Ising model on the stretched triangular lattice, with J₁, J₂, J₃, J₅, J₆ and h

The infinite stretched triangular lattice consists of the integer points (x, y) with x + y even, with metric R² = x² + 5y². Each site has a spin σ = ±1, and H = Σ J σᵢσⱼ − Σ h σᵢ, counting each pair once, with couplings labelled by symmetry class.

class | R² | example | pairs per site
1 | 4 | (0,0) to (2,0) | 1
2 | 6 | (0,0) to (1,1) | 2
3 | 14 | (0,0) to (3,1) | 2
5 | 20 | (0,0) to (0,2) | 1
6 | 24 | (0,0) to (2,2) | 2

Bound the ground-state energy per site, E₀, for (J₁, J₂, J₃, J₅, J₆, h) = (12, 4, −3, 2, 1, 7), (8, 4, 2, 2, 1, 13), (8, 6, −1, 4, 3, 47), (3, 2, 1, 1, 1, 20), (8, 1, −7, 4, 6, 1) and (3, −1, 1, 1, 1, 12).

With spatial averages M = ⟨σ⟩ and C = ⟨σᵢσⱼ⟩, the energy per site is E = J₁C₁ + 2J₂C₂ + 2J₃C₃ + J₅C₅ + 2J₆C₆ − hM. An inequality that holds in every state of a small cluster can be averaged over all the cluster's symmetry images. That makes it a linear constraint on these moments in any configuration, periodic or not. Below, a, b, c, … are the values on a cluster's sites, in order, and brackets give the classes of their pairs. Each step adds a constraint that the last optimum violates, and minimizes E again. The steps were picked from a wider search, with the final certificate known.

For (12, 4, −3, 2, 1, 7), E = −7M + 12C₁ + 8C₂ − 6C₃ + 2C₅ + 2C₆. Term by term, E ≥ −37 at the moments (M, C₁, C₂, C₃, C₅, C₆) = (1, −1, −1, 1, −1, −1).
On the pair a (0,0), b (2,0) [in class 1], L₁ = ⟨(1−a)(1−b)⟩ = 1 − 2M + C₁ ≥ 0. It was −2 at the last optimum; now linear programming gives E ≥ −30 at (0, −1, −1, 1, −1, −1).
On the triangle a (0,0), b (2,0), c (1,1) [ab in class 1; ac, bc in 2], ⟨(a+b+c)²⟩ = 3 + 2C₁ + 4C₂ ≥ 1, as the sum is odd, so L₂ = 1 + C₁ + 2C₂ ≥ 0. It was −2; now E ≥ −22 at (0, −1, 0, 1, −1, −1).
On (0,0), (3,1), (0,2) [ab, bc in 3; ac in 5], (a−b+c)² ≥ 1 gives L₃ = 1 − 2C₃ + C₅ ≥ 0. It was −2; now E ≥ −18 at (0, −1, 0, 1, 1, −1).
On (−2,0), (0,0), (1,1) [ab in 1; bc in 2; ac in 3], (a+b−c)² ≥ 1 gives L₄ = 1 + C₁ − C₂ − C₃ ≥ 0. It was −1; now E ≥ −16 at (0, −1, 0, 0, −1, −1).
On (0,0), (2,0), (0,2) [ab in 1; ac in 5; bc in 6], (a+b+c)² ≥ 1 gives L₅ = 1 + C₁ + C₅ + C₆ ≥ 0. It was −2; now E ≥ −61/4 at (1/4, −1/2, −1/4, 3/4, 1/2, −1).
On (0,0), (2,2) [in class 6], L₆ = ⟨(1−a)(1−b)⟩ = 1 − 2M + C₆ ≥ 0. It was −1/2; now E ≥ −73/5 at (1/5, −3/5, −1/5, 3/5, 1/5, −3/5).
On a (0,0), b (2,0), c (3,1), d (0,2) [ab in 1; bc in 2; ac, cd in 3; ad in 5; bd in 6], ⟨(a+b−c+d−1)²⟩ = 5 − 4M + 2C₁ − 2C₂ − 4C₃ + 2C₅ + 2C₆ ≥ 1, so L₇ = 2 − 2M + C₁ − C₂ − 2C₃ + C₅ + C₆ ≥ 0. It was −2/5; now E ≥ −97/7 at (1/7, −5/7, −1/7, 3/7, −1/7, −1/7).
On the rectangle a (0,0), b (2,0), c (0,2), d (2,2) [ab, cd in 1; ac, bd in 5; ad, bc in 6], ⟨(a+b+c+d−1)²⟩ = 5 − 8M + 4C₁ + 4C₅ + 4C₆ ≥ 1, so L₈ = 1 − 2M + C₁ + C₅ + C₆ ≥ 0. It was −2/7; now E ≥ −69/5 at (1/5, −3/5, −1/5, 3/5, 1/5, −1/5).
The certificate is E + 69/5 = (3/2)L₁ + (61/10)L₂ + (12/5)L₄ + (9/5)L₇ + (1/5)L₈, in which no term is negative. From above, a search of periodic cells suggests σ = −1 only where 2x + y ≡ 0, 2 mod 5 (5-site cell). Per cell 4 of 5, 6 of 10, 2 of 10, 2 of 5 and 6 of 10 pairs are antiparallel, which matches the optimum, so E₀ = −69/5.
Relative to the ordering energy (a uniformly random configuration’s energy minus this one’s), 69/5, the gap went 168%, 117%, 59%, 30%, 16%, 11%, 5.8%, 0.41%, 0, and dropping one constraint reopens it to 17% (L₁), 88% (L₂), 16% (L₄), 3.3% (L₇) or 0.41% (L₈). For general couplings the multipliers are (h − 4J₆)/2 on L₁, (2J₁ + 8J₂ − 4J₃ − 4J₅ + 8J₆ − h)/10 on L₂, J₅ − 2J₆ on L₃, (4J₁ − 4J₂ + 2J₃ + 2J₅ − 4J₆ − 2h)/5 on L₄, (2J₂ + 12J₆ + h − 2J₁ − 6J₃ − 6J₅)/5 on L₇ and (2J₁ − 2J₂ + 6J₃ + 6J₅ − 2J₆ − h)/5 on L₈. Varying h alone, the proof holds for 4 ≤ h ≤ 8. Above 8 the structure is beaten by σ = −1 only where x ≡ 0 mod 3 (3-site cell), with moments (1/3, −1/3, −1/3, 1, 1, −1/3).

For (8, 4, 2, 2, 1, 13), E = −13M + 8C₁ + 8C₂ + 4C₃ + 2C₅ + 2C₆. With L₁ to L₈, E ≥ −17 at (1, 1, −1, −1, −1, 1).
On the parallelogram a (0,0), b (2,0), c (−1,1), d (1,1) [ab, cd in 1; ac, ad, bd in 2; bc in 3], ⟨(a+b+c+d−1)²⟩ = 5 − 8M + 4C₁ + 6C₂ + 2C₃ ≥ 1, so L₉ = 2 − 4M + 2C₁ + 3C₂ + C₃ ≥ 0. It was −4; now E ≥ −28/3 at (0, −1, 1/3, −1, −1, 1).
On the sites of L₄, (a+b+c)² ≥ 1 gives L₁₀ = 1 + C₁ + C₂ + C₃ ≥ 0. It was −2/3; now E ≥ −25/3 at (1/3, −1/3, 1/3, −1, −1, 1).
On the sites of L₇, ⟨(a+b+c+d−1)²⟩ = 5 − 8M + 2C₁ + 2C₂ + 4C₃ + 2C₅ + 2C₆ ≥ 1, so L₁₁ = 2 − 4M + C₁ + C₂ + 2C₃ + C₅ + C₆ ≥ 0. It was −4/3; now E ≥ −57/7 at (1/7, −5/7, 1/7, −3/7, −1, 1).
The certificate is E + 57/7 = (3/14)L₁ + (13/7)L₈ + (29/14)L₉ + (23/14)L₁₀ + (1/7)L₁₁. Take σ = −1 only where x + 2y ≡ 0, 1, 4 mod 7 (7-site cell). Per cell 6 of 7, 6 of 14, 10 of 14, 2 of 7 and 10 of 14 pairs are antiparallel, and the moments are (1/7, −5/7, 1/7, −3/7, 3/7, −3/7), so E₀ = −57/7.
Relative to the ordering energy, 57/7, the gap went 109%, 15%, 2.3%, 0, and dropping one constraint reopens it to 1.3% (L₁), 5.1% (L₈), 20% (L₉), 8.1% (L₁₀) or 2.3% (L₁₁). The simpler choice of σ = −1 only where x ≡ 0, 1 mod 4 (4-site cell) has moments (0, −1, 0, 0, 1, −1), so the certificate's nonzero term is L₁₁ = 1, and it lies (1/7)·1 = 1/7 above the lower bound.

For (8, 6, −1, 4, 3, 47), E = −47M + 8C₁ + 12C₂ − 2C₃ + 4C₅ + 6C₆. With L₁ to L₁₁, E ≥ −401/11 at (1, 1, −1/11, 3/11, −5/11, 1).
On (0,0), (1,1) [in class 2], L₁₂ = ⟨(1−a)(1−b)⟩ = 1 − 2M + C₂ ≥ 0. It was −12/11; now E ≥ −25 at (1, 1, 1, 0, −1, 1).
On (0,0), (0,2) [in class 5], L₁₃ = ⟨(1−a)(1−b)⟩ = 1 − 2M + C₅ ≥ 0. It was −2; now E ≥ −49/2 at (1/2, 0, 0, 1/2, 0, 0).
On a (0,0), b (2,0), c (1,1), d (0,2), e (2,2) [ab, de in 1; ac, bc, cd, ce in 2; ad, be in 5; ae, bd in 6], ⟨(a+b+c+d+e−2)²⟩ = 9 − 20M + 4C₁ + 8C₂ + 4C₅ + 4C₆ ≥ 1, so L₁₄ = 2 − 5M + C₁ + 2C₂ + C₅ + C₆ ≥ 0. It was −1/2; now E ≥ −117/5 at (3/5, 1/5, 1/5, 3/5, 1/5, 1/5).
The certificate is E + 117/5 = (29/5)L₁ + L₃ + (19/5)L₆ + (38/5)L₁₂ + (4/5)L₁₃ + (11/5)L₁₄. Take σ = −1 only where 2x + y ≡ 0 mod 5 (5-site cell). Per cell 2 of 5, 4 of 10, 2 of 10, 2 of 5 and 4 of 10 pairs are antiparallel, which matches the optimum, so E₀ = −117/5.
Relative to the ordering energy, 117/5, the gap went 56%, 6.8%, 4.7%, 0, and dropping one constraint reopens it to 16% (L₁), 24% (L₆), 32% (L₁₂), 6.8% (L₁₃) or 4.7% (L₁₄). Dropping just L₃ costs nothing. As C₂ = 1/5 − (2/5)L₁ − (2/5)L₆ + (1/5)L₁₂ − (2/5)L₁₃ + (2/5)L₁₄, any configuration within ε of E₀ has 1/5 − (1/2)ε ≤ C₂ ≤ 1/5 + (2/11)ε.

For (3, 2, 1, 1, 1, 20), E = −20M + 3C₁ + 4C₂ + 2C₃ + C₅ + 2C₆. With L₁ to L₁₄, E ≥ −12 at (1, 1, 1, −1, 1, 1).
On (0,0), (3,1) [in class 3], L₁₅ = ⟨(1−a)(1−b)⟩ = 1 − 2M + C₃ ≥ 0. It was −2; now E ≥ −48/5 at (3/5, 1/5, 1/5, 1/5, 1/5, 1/5).
On a (0,0), b (2,0), c (−1,1), d (1,1), e (0,2), f (2,2) [ab, cd, ef in 1; ac, ad, bd, ce, de, df in 2; bc, cf in 3; ae, bf in 5; af, be in 6], ⟨(a+b+c+d+e+f−3)²⟩ = 15 − 36M + 6C₁ + 12C₂ + 4C₃ + 4C₅ + 4C₆ ≥ 1, so L₁₆ = 7 − 18M + 3C₁ + 6C₂ + 2C₃ + 2C₅ + 2C₆ ≥ 0. It was −4/5; now E ≥ −28/3 at (2/3, 1/3, 1/3, 1/3, 1/3, 1/3).
The certificate is E + 28/3 = 2L₁ + (4/3)L₆ + 2L₁₂ + (1/3)L₁₃ + (4/3)L₁₅ + (1/3)L₁₆. Take σ = −1 only where 3x − y ≡ 0 mod 12 (6-site cell). Per cell 2 of 6, 4 of 12, 4 of 12, 2 of 6 and 4 of 12 pairs are antiparallel, which matches the optimum, so E₀ = −28/3.
Relative to the ordering energy, 28/3, the gap went 29%, 2.9%, 0, and dropping one constraint reopens it to 10% (L₁), 13% (L₆), 14% (L₁₂), 1.8% (L₁₃), 29% (L₁₅) or 2.9% (L₁₆). For general couplings the multipliers are (2J₁ − 4J₂ − 4J₃ − 2J₅ − 4J₆ + h)/4 on L₁, (8J₆ + h − 2J₁ − 4J₂ − 4J₃ − 2J₅)/6 on L₆, (h − 2J₁ − 4J₃ − 2J₅ − 4J₆)/2 on L₁₂, (4J₅ + h − 2J₁ − 4J₂ − 4J₃ − 4J₆)/6 on L₁₃, (8J₃ + h − 2J₁ − 4J₂ − 2J₅ − 4J₆)/6 on L₁₅ and (2J₁ + 4J₂ + 4J₃ + 2J₅ + 4J₆ − h)/12 on L₁₆. Varying J₂ alone, the proof holds for 1 ≤ J₂ ≤ 5/2. Below 1 the structure is beaten by σ = +1 everywhere, with moments (1, 1, 1, 1, 1, 1). Above 5/2 it is beaten by σ = −1 only where x ≡ 0 mod 4 (4-site cell), with moments (1/2, 0, 0, 0, 1, 0).

For (8, 1, −7, 4, 6, 1), E = −M + 8C₁ + 2C₂ − 14C₃ + 4C₅ + 12C₆. With L₁ to L₁₆, E ≥ −76/3 at (0, −1/3, −1/3, 1, 1, −1).
On (0,0), (1,1), (2,2) [ab, bc in 2; ac in 6], (a+b+c)² ≥ 1 gives L₁₇ = 1 + 2C₂ + C₆ ≥ 0. It was −2/3; now E ≥ −45/2 at (−1/6, −1/3, 0, 2/3, 1/3, −1).
On (1,−1), (0,0), (3,1) [ab in 2; bc in 3; ac in 6], (a−b+c)² ≥ 1 gives L₁₈ = 1 − C₂ − C₃ + C₆ ≥ 0. It was −2/3; now E ≥ −20 at (0, −3/5, −1/5, 3/5, 1/5, −3/5).
On a (0,0), b (2,0), c (−1,1), d (0,2), e (2,2) [ab, de in 1; ac, cd in 2; bc, ce in 3; ad, be in 5; ae, bd in 6], ⟨(a+b−c+d+e)²⟩ = 5 + 4C₁ − 4C₂ − 4C₃ + 4C₅ + 4C₆ ≥ 1, so L₁₉ = 1 + C₁ − C₂ − C₃ + C₅ + C₆ ≥ 0. It was −2/5; now E ≥ −153/8 at (1/8, −1/2, −1/4, 3/4, 1/2, −1/2).
On a (0,0), b (2,0), c (−1,1), d (3,1), e (0,2), f (2,2), add these lines, whose means follow the arrows:
  4(c + d) − 4(a + b + e + f) → −8M
  4(ab + ef) → 8C₁
  −3(ac + bd + ce + df) → −12C₂
  −5(ad + bc + cf + de) → −20C₃
  4(ae + bf) → 8C₅
  4(af + be) → 8C₆
Over 2⁶ states the least sum is −16, so L₂₀ = 4 − 2M + 2C₁ − 3C₂ − 5C₃ + 2C₅ + 2C₆ ≥ 0. It was −1/4; now E ≥ −19 at (0, −1/2, −1/4, 3/4, 1/2, −1/2).
The certificate is E + 19 = L₃ + 5L₄ + (13/2)L₁₇ + (5/2)L₁₈ + 2L₁₉ + (1/2)L₂₀. Take σ = −1 only where x + 3y ≡ 0, 2, 6, 12 mod 16 (8-site cell). Per cell 6 of 8, 10 of 16, 2 of 16, 2 of 8 and 12 of 16 pairs are antiparallel, which matches the optimum, so E₀ = −19.
Relative to the ordering energy, 19, the gap went 33%, 18%, 5.3%, 0.66%, 0, and dropping one constraint reopens it to 3.5% (L₃), 5.3% (L₁₇), 13% (L₁₈), 4.2% (L₁₉) or 0.66% (L₂₀). Dropping just L₄ costs nothing. As C₁ = −1/2 − (1/4)L₃ + (3/4)L₄ + (1/4)L₁₇ − (1/2)L₁₈ + (1/4)L₁₉, any configuration within ε of E₀ has −1/2 − (1/4)ε ≤ C₁ ≤ −1/2 + (3/20)ε.

For (3, −1, 1, 1, 1, 12), E = −12M + 3C₁ − 2C₂ + 2C₃ + C₅ + 2C₆. With L₁ to L₂₀, E ≥ −8 at (1/2, 0, 1, 0, 0, 0).
On (0,0), (1,1), (0,2) [ab, bc in 2; ac in 5], (a−b+c)² ≥ 1 gives L₂₁ = 1 − 2C₂ + C₅ ≥ 0. It was −1, but (0, −1, 1, −1, 1, −1) still reaches −8.
On the sites of L₂, (a+b−c)² ≥ 1 gives L₂₂ = 1 + C₁ − 2C₂ ≥ 0. It was −2; now E ≥ −7 at (1/2, 0, 1/2, 0, 0, 0).
On a (−2,0), b (0,0), c (2,0), d (−1,1), e (1,1), f (−2,2), g (0,2), k (2,2), add:
  d + e − 2(a + c + f + k) − 3(b + g) → −12M
  ab + bc + de + fg + gk → 5C₁
  −(ad + bd + be + ce + df + dg + eg + ek) → −8C₂
  af + bg + ck → 3C₅
  ag + bf + bk + cg → 4C₆
Over 2⁸ states the least sum is −8, so L₂₃ = 8 − 12M + 5C₁ − 8C₂ + 3C₅ + 4C₆ ≥ 0. It was −2; now E ≥ −13/2 at (7/16, −1/8, 1/4, −1/8, 1/8, −1/8).
On the sites of L₂₃, add:
  −4(a + c + f + k) − 6(b + g) → −28M
  2(ab + bc + fg + gk) → 8C₁
  −(ad + ce + df + ek) → −4C₂
  ae + cd + dk + ef → 4C₃
  2(af + bg + ck) → 6C₅
  2(ag + bf + bk + cg) → 8C₆
Over 2⁸ states the least sum is −14, so L₂₄ = 7 − 14M + 4C₁ − 2C₂ + 2C₃ + 3C₅ + 4C₆ ≥ 0. It was −1/2; now E ≥ −58/9 at (5/9, 1/9, 1/3, 1/9, 1/9, 1/9).
The certificate is E + 58/9 = (13/9)L₁ + (2/3)L₆ + (16/9)L₁₅ + (2/9)L₂₃ + (1/9)L₂₄. Take σ = −1 only where 2x + y ≡ 0, 1 mod 9 (9-site cell). Per cell 4 of 9, 6 of 18, 8 of 18, 4 of 9 and 8 of 18 pairs are antiparallel, which matches the optimum, so E₀ = −58/9.
Relative to the ordering energy, 58/9, the gap went 24%, 24%, 8.6%, 0.86%, 0, and dropping one constraint reopens it to 11% (L₁), 6.9% (L₆), 55% (L₁₅), 5.5% (L₂₃) or 0.86% (L₂₄). For general couplings the multipliers are (14J₁ + 12J₂ − 44J₃ − 22J₅ − 44J₆ + 11h)/36 on L₁, (2J₆ + h − 2J₁ − 4J₃ − 2J₅)/3 on L₆, (2J₅ + h − 2J₁ − 4J₃ − 4J₆)/4 on L₁₃, (10J₃ + 2h − 4J₁ − 6J₂ − 4J₅ − 8J₆)/9 on L₁₅, (h − 2J₁ − 12J₂ − 4J₃ − 2J₅ − 4J₆)/36 on L₂₃ and (2J₁ + 3J₂ + 4J₃ + 2J₅ + 4J₆ − h)/9 on L₂₄. Varying h alone, the proof holds for 12 ≤ h ≤ 13. Above 13 the structure is beaten by σ = +1 everywhere, with moments (1, 1, 1, 1, 1, 1).

The searches whose results were kept took 0.8 s.